Where Temple's bound loses for ¹A₁, ³A₁ and ³B₂ in HeH₅⁵⁺ (regular hexagon, R = 2 bohr)

Two electrons move in the continuum around fixed nuclei: He, H(1), H(2), H(3), H(4) and H(5) go round a regular hexagon of side R, where R = 2. In atomic units Ĥ = h₁ + h₂ + 1/r₁₂, with h = −∇²/2 − 2/r_He − 1/r_H(1) − 1/r_H(2) − 1/r_H(3) − 1/r_H(4) − 1/r_H(5). Energies omit the nuclear repulsion, 4·1/2 + 2·2/2 + 4·1/3.464 + 2·2/3.464 + 2·1/4 + 2/4 ≈ 7.309. The point group is C2v, with He at (0, 0, 1.71), H(1) at (0, 1.73, 0.71), H(2) at (0, 1.73, −1.29) and H(3) at (0, 0, −2.29) and the others placed by symmetry. In each of the sectors ¹A₁ (totally symmetric), ³A₁ and ³B₂ (transforming like y), the levels are E₀ ≤ E₁ ≤ …, with each multiplet counted once. How is a trial function's residual spread over kinetic energy, and what does weighting it gain?

Bounds are rounded outwards (lower ones and ρ down, upper ones up), and gaps and percentages come from the printed numbers. Gaps, w and w·m are rounded up, and shares of ‖r‖² down.

Certified lower bounds on the levels of h include −3.869 (1a₁), −2.931 (2a₁), −2.786 (1b₂), −2.492 (3a₁), −2.314 (2b₂) and −2.078 (4a₁). Their sums bound the levels of Ĥ, as the repulsion is positive. Bazley's projection, 1/r₁₂ ≥ (Q r₁₂ Q)⁻¹ with Q spanned by the pairs of 25 orbitals, restores part of it:

sector | some low configurations without repulsion | Bazley's E₀ ≥ | Bazley's E₁ ≥
¹A₁ | (1a₁)² −7.738, 1a₁ 2a₁ −6.800, 1a₁ 3a₁ −6.361 | −6.823 | −6.381
³A₁ | 1a₁ 2a₁ −6.800, 1a₁ 3a₁ −6.361, 1a₁ 4a₁ −5.947 | −6.439 | −5.980
³B₂ | 1a₁ 1b₂ −6.655, 1a₁ 2b₂ −6.183, 2a₁ 1b₂ −5.717 | −6.242 | −5.812

For a normalized ψ of K symmetrized correlated Gaussians, λ = ⟨Ĥ⟩ is an upper bound and r = (Ĥ − λ)ψ is the residual. If λ < ρ ≤ E₁, then (Ĥ − E₀)(Ĥ − ρ) ≥ 0, which gives Temple's E₀ ≥ λ − ‖r‖²/(ρ − λ). Even with half its kinetic energy, h is certified to stay above −7.5. So with T the electrons' kinetic energy and any s > 0, Ĥ + c ≥ (T + s)/2 for c = 15 + s/2. Dividing the product by Ĥ + c discounts the residual's short wavelengths, and gives the weighted bound E₀ ≥ λ − μ(ρ + c)/(ρ − λ) for a certified μ ≥ 2⟨r|(T + s)⁻¹|r⟩. Both norms are rounded up far enough to cover the rounding of λ.

Both norms come from m(t) = ⟨r|exp(−tT)|r⟩, in which kinetic energies above about 1/t are damped: ‖r‖² = m(0), and μ must be at least 2∫exp(−st)m(t)dt over t > 0. That integrand is convex, so trapezoids overestimate it, and any μ ≥ Σ w·m will do. The weight w is exp(−st) times the lengths of the intervals beside t, with 2/s for the unbounded one. Each sector's first table has m for several bases, and that sum for the largest, all rounded up. Its second compares some smaller bases' gaps with their error, estimated by the height δ of their λ above the best one.

¹A₁ has ρ = −6.381, s = 5 and c = 17.5:

t | m, K = 16 | m, K = 64 | m, K = 256 | w | w·m
0 | 1.94 | 0.527 | 0.0877 | 5.00×10⁻⁶ | 4.39×10⁻⁷
5×10⁻⁶ | not computed | not computed | 0.0105 | 2.00×10⁻⁵ | 2.10×10⁻⁷
2×10⁻⁵ | not computed | not computed | 0.00452 | 9.50×10⁻⁵ | 4.30×10⁻⁷
0.0001 | not computed | 0.0727 | 0.00138 | 0.000480 | 6.63×10⁻⁷
0.0005 | 0.525 | 0.0275 | 0.000436 | 0.00190 | 8.29×10⁻⁷
0.002 | 0.245 | 0.0103 | 0.000161 | 0.00941 | 1.52×10⁻⁶
0.01 | 0.0787 | 0.00278 | 5.01×10⁻⁵ | 0.0457 | 2.29×10⁻⁶
0.05 | 0.0182 | 0.000737 | 1.28×10⁻⁵ | 0.148 | 1.90×10⁻⁶
0.2 | 0.00479 | 0.000170 | 2.29×10⁻⁶ | 0.203 | 4.65×10⁻⁷

The sum is at most 8.75×10⁻⁶. With μ = 8.75×10⁻⁶ and λ = −6.724121 the gap is 8.75×10⁻⁶·11.119/0.343121 ≤ 0.000284, against Temple's 0.0877/0.343121 ≤ 0.256. So E₀ ∈ [−6.724405, −6.724121].

K | λ | δ | ‖r‖² | μ | Temple gap/δ | weighted gap/δ
2 | −6.581 | 0.143 | 6.02 | 0.174 | 210 | 68
4 | −6.657 | 0.0671 | 4.46 | 0.0815 | 241 | 49
8 | −6.697 | 0.0271 | 2.89 | 0.0325 | 337 | 42
32 | −6.7225 | 0.00162 | 1.17 | 0.00293 | 2115 | 59

³A₁ has ρ = −5.98, s = 5 and c = 17.5:

t | m, K = 16 | m, K = 64 | m, K = 256 | w | w·m
0 | 1.61 | 0.524 | 0.0866 | 2.00×10⁻⁵ | 1.74×10⁻⁶
2×10⁻⁵ | not computed | not computed | 0.00579 | 0.000100 | 5.79×10⁻⁷
0.0001 | not computed | 0.0847 | 0.00191 | 0.000480 | 9.17×10⁻⁷
0.0005 | 0.433 | 0.0333 | 0.000636 | 0.00190 | 1.21×10⁻⁶
0.002 | 0.219 | 0.0132 | 0.000260 | 0.00941 | 2.45×10⁻⁶
0.01 | 0.0926 | 0.00408 | 8.71×10⁻⁵ | 0.0457 | 3.99×10⁻⁶
0.05 | 0.0239 | 0.00113 | 2.40×10⁻⁵ | 0.148 | 3.56×10⁻⁶
0.2 | 0.00561 | 0.000245 | 4.25×10⁻⁶ | 0.203 | 8.63×10⁻⁷

The sum is at most 1.54×10⁻⁵. With μ = 1.54×10⁻⁵ and λ = −6.422597 the gap is 1.54×10⁻⁵·11.52/0.442597 ≤ 0.000401, against Temple's 0.0866/0.442597 ≤ 0.196. So E₀ ∈ [−6.422998, −6.422597].

K | λ | δ | ‖r‖² | μ | Temple gap/δ | weighted gap/δ
1 | −6.022 | 0.401 | 5.05 | 0.425 | 300 | 291
2 | −6.266 | 0.157 | 4.96 | 0.164 | 110 | 42
4 | −6.335 | 0.0876 | 3.59 | 0.0687 | 115 | 25
8 | −6.392 | 0.0306 | 2.69 | 0.0412 | 213 | 38

³B₂ has ρ = −5.812, s = 5 and c = 17.5:

t | m, K = 16 | m, K = 64 | m, K = 256 | w | w·m
0 | 1.44 | 0.496 | 0.0820 | 2.00×10⁻⁵ | 1.64×10⁻⁶
2×10⁻⁵ | not computed | not computed | 0.00587 | 0.000100 | 5.87×10⁻⁷
0.0001 | not computed | 0.0878 | 0.00195 | 0.000480 | 9.36×10⁻⁷
0.0005 | 0.434 | 0.0330 | 0.000577 | 0.00190 | 1.10×10⁻⁶
0.002 | 0.258 | 0.0116 | 0.000213 | 0.00941 | 2.01×10⁻⁶
0.01 | 0.102 | 0.00358 | 7.24×10⁻⁵ | 0.0457 | 3.31×10⁻⁶
0.05 | 0.0261 | 0.00103 | 2.07×10⁻⁵ | 0.148 | 3.07×10⁻⁶
0.2 | 0.00643 | 0.000225 | 3.72×10⁻⁶ | 0.203 | 7.56×10⁻⁷

The sum is at most 1.35×10⁻⁵. With μ = 1.35×10⁻⁵ and λ = −6.220858 the gap is 1.35×10⁻⁵·11.688/0.408858 ≤ 0.000386, against Temple's 0.0820/0.408858 ≤ 0.201. So E₀ ∈ [−6.221244, −6.220858].

K | λ | δ | ‖r‖² | μ | Temple gap/δ | weighted gap/δ
2 | −6.023 | 0.198 | 4.87 | 0.189 | 117 | 53
4 | −6.126 | 0.0949 | 3.72 | 0.106 | 125 | 42
8 | −6.191 | 0.0299 | 3.11 | 0.0459 | 274 | 47

At most 2.72 m(t) of ‖r‖² can lie at kinetic energies T < 1/t, so the rest lies higher. That share is shown for the largest basis, using a lower bound on its ‖r‖². The table also gives the factors by which the error and the two norms fall as K grows, and the enclosure's width relative to the ionization energy (the ion's ground energy, from a separate trial function, less this level's upper bound: −3.863 + 6.724 = 2.861 for ¹A₁, −3.863 + 6.422 = 2.559 for ³A₁, −3.863 + 6.220 = 2.357 for ³B₂).

sector | share of ‖r‖² | K | δ falls by | μ by | ‖r‖² by | width | seconds for the largest basis
¹A₁ | 1 − 2.72·0.00452/0.0876 ≥ 85% at T > 50000 | 4 → 32 | 41 | 28 | 3.8 | 0.0099% | 110
³A₁ | 1 − 2.72·0.00579/0.0864 ≥ 81% at T > 50000 | 2 → 8 | 5.1 | 4.0 | 1.8 | 0.016% | 110
³B₂ | 1 − 2.72·0.00587/0.0819 ≥ 80% at T > 50000 | 2 → 8 | 6.6 | 4.1 | 1.6 | 0.016% | 130